The fifth heavy-hole miniband of a GaAs/AlGaAs superlattice with ten layers in 18.7 nm

At zero in-plane momentum, a heavy hole's envelope u(z) has H = −(d/dz) p (d/dz) + V, with p = (38.1/m) meV nm² for a relative mass m. These model layers repeat without end:

layer | material | d (nm) | V (meV) | m
1 | Al0.4Ga0.6As | 1.5 | 200 | 0.39
2 | GaAs | 2.5 | 0 | 0.35
3 | Al0.4Ga0.6As | 0.5 | 200 | 0.39
4 | GaAs | 2.5 | 0 | 0.35
5 | Al0.4Ga0.6As | 1.2 | 200 | 0.39
6 | GaAs | 3.5 | 0 | 0.35
7 | Al0.4Ga0.6As | 1.2 | 200 | 0.39
8 | GaAs | 2 | 0 | 0.35
9 | Al0.4Ga0.6As | 0.8 | 200 | 0.39
10 | GaAs | 3 | 0 | 0.35

Enclose miniband 5 for all Bloch vectors, in meV.

All bounds are rounded outwards (lower ones down, upper ones up). Widths, gaps and percentages come from the printed bounds.

A free (Neumann) cut lets u jump, so it can only lower the levels. A hard (Dirichlet) one forces u = 0, and can only raise them. Neither leaves any dependence on the Bloch vector. Cutting all ten interfaces leaves boxes with levels V + p(jπ/d)², from j = 0 if free and j = 1 if hard. Here p ≈ 97.69, 108.857, 97.69, 108.857, 97.69, 108.857, 97.69, 108.857, 97.69, 108.857 and pπ²/d² ≈ 428.5, 171.9, 3857, 171.9, 669.6, 87.70, 669.6, 268.6, 1507, 119.4. Rounded outwards, the free levels start 0, 0, 0, 0, 0, 87 and the hard ones 88, 120, 172, 172, 269, 351.

Cutting through the middles of layers 1, 3, 5, 7 and 9 leaves five wells.

between layers | lowest free levels ≥ | lowest hard levels ≤
1 and 3 | 39.1, 184.0 | 93.7, 371.6
3 and 5 | 37.2, 183.0 | 98.2, 392.0
5 and 7 | 32.4, 127.8 | 51.2, 204.3
7 and 9 | 53.2, 233.1 | 124.0, 495.0
9 and 1 | 36.6, 151.6 | 66.5, 264.7

Sorted, these put miniband 5 in [53.2, 124.0] and miniband 6 above 127.8, which proves a gap between them.

Each level is certified by a count. A layer's solution with end values u and w gives ⟨H − E⟩ = a(u² + w²) − 2buw, where q = √(|E − V|/p), a = pq cot qd and b = pq/sin qd (hyperbolic if E < V). Adding these forms gives an exact Schur complement, a cyclic matrix in which neighbouring interfaces couple by −b (the last by +b if u is antiperiodic). So the levels below E number Σ ⌊qd/π⌋, over layers with E > V, plus that matrix's negative pivots (Wittrick–Williams).

By Floquet theory the bottom of miniband 5 is the fifth periodic level. At E = 85.5, with p and q unrounded in the later columns:

layer | E − V | q | qd | a | b
1 | −114.5 | 1.0826 | 1.624 | 114.31 | 43.38
2 | 85.5 | 0.8862 | 2.216 | −72.55 | 120.71
3 | −114.5 | 1.0826 | 0.541 | 214.11 | 186.16
4 | 85.5 | 0.8862 | 2.216 | −72.55 | 120.71
5 | −114.5 | 1.0826 | 1.299 | 122.77 | 62.34
6 | 85.5 | 0.8862 | 3.102 | −2427.00 | 2428.92
7 | −114.5 | 1.0826 | 1.299 | 122.77 | 62.34
8 | 85.5 | 0.8862 | 1.772 | −19.73 | 98.47
9 | −114.5 | 1.0826 | 0.866 | 151.22 | 108.09
10 | 85.5 | 0.8862 | 2.659 | −184.03 | 207.78

From the interface before layer 1, the diagonal is −69.72, 41.76, 141.56, 141.56, 50.22, −2304.23, −2304.23, 103.04, 131.49, −32.81 and the corner entry −207.78. These rounded entries have pivots −69.7, 68.8, −70.4, 634, 27.2, −2447, 107, 66.7, −14.0, 38.9, of the same signs as the exact ones, so the count is 0 + 4 = 4 and the bottom is above 85.5.

The top of miniband 5 is the fifth antiperiodic level. At E = 89.9:

layer | E − V | q | qd | a | b
1 | −110.1 | 1.0616 | 1.592 | 112.67 | 44.02
2 | 89.9 | 0.9088 | 2.272 | −83.51 | 129.46
3 | −110.1 | 1.0616 | 0.531 | 213.40 | 186.50
4 | 89.9 | 0.9088 | 2.272 | −83.51 | 129.46
5 | −110.1 | 1.0616 | 1.274 | 121.32 | 62.95
6 | 89.9 | 0.9088 | 3.181 | 2529.86 | −2531.79
7 | −110.1 | 1.0616 | 1.274 | 121.32 | 62.95
8 | 89.9 | 0.9088 | 1.818 | −24.92 | 102.01
9 | −110.1 | 1.0616 | 0.849 | 150.15 | 108.58
10 | 89.9 | 0.9088 | 2.726 | −224.35 | 245.19

From the interface before layer 1, the diagonal is −111.68, 29.16, 129.89, 129.89, 37.81, 2651.18, 2651.18, 96.40, 125.23, −74.20 and the corner entry 245.19. These rounded entries have pivots −112, 46.5, −230, 281, −21.9, 2832, 388, 86.2, 4.5, −127, of the same signs as the exact ones, so the count is 1 + 4 = 5 and the top is below 89.9.

Bisecting on the same count gives the levels for each choice of cut:

cut at | bottom ≥ | top ≤ | excess over the last row's width | time
every interface | 0 | 269 | 6200% | –
every barrier | 53.2 | 124.0 | 1558% | 1.1 s
middle of layer 1 only | 84.37 | 90.15 | 35% | 0.2 s on average
middle of layer 2 only | 85.5 | 154.2 | 1509% | –
middle of layer 3 only | 85.32 | 89.92 | 7.7% | –
middle of layer 4 only | 84.6 | 151.2 | 1460% | –
middle of layer 5 only | 85.56 | 92.31 | 58% | –
middle of layer 6 only | 83.4 | 154.0 | 1553% | –
middle of layer 7 only | 84.0 | 98.3 | 235% | –
middle of layer 8 only | 84.0 | 152.2 | 1497% | –
middle of layer 9 only | 83.4 | 101.2 | 317% | –
middle of layer 10 only | 84.1 | 154.6 | 1551% | –
no cut | 85.56 | 89.83 | – | 0.2 s

The free cut in layer 9 loses about 2.2 at the bottom. Adding γu² just after it and subtracting γu² just before it changes nothing in the uncut crystal, but makes the bound 83.45 at γ = −100, 85.56 at γ = −200 and 84.49 at γ = −400 meV nm. These γ are chosen from the uncut crystal's edge state, as about half, once and twice its p(du/dz)/u ≈ −200 there.

With no cut, the bottom is also at most 85.57 and the top at least 89.82, so the width lies in [4.25, 4.27]. Miniband 4 ends in [83.30, 83.31], so the gap below lies in [2.25, 2.27]. Miniband 6 starts in [154.71, 154.72], so the gap above lies in [64.88, 64.90].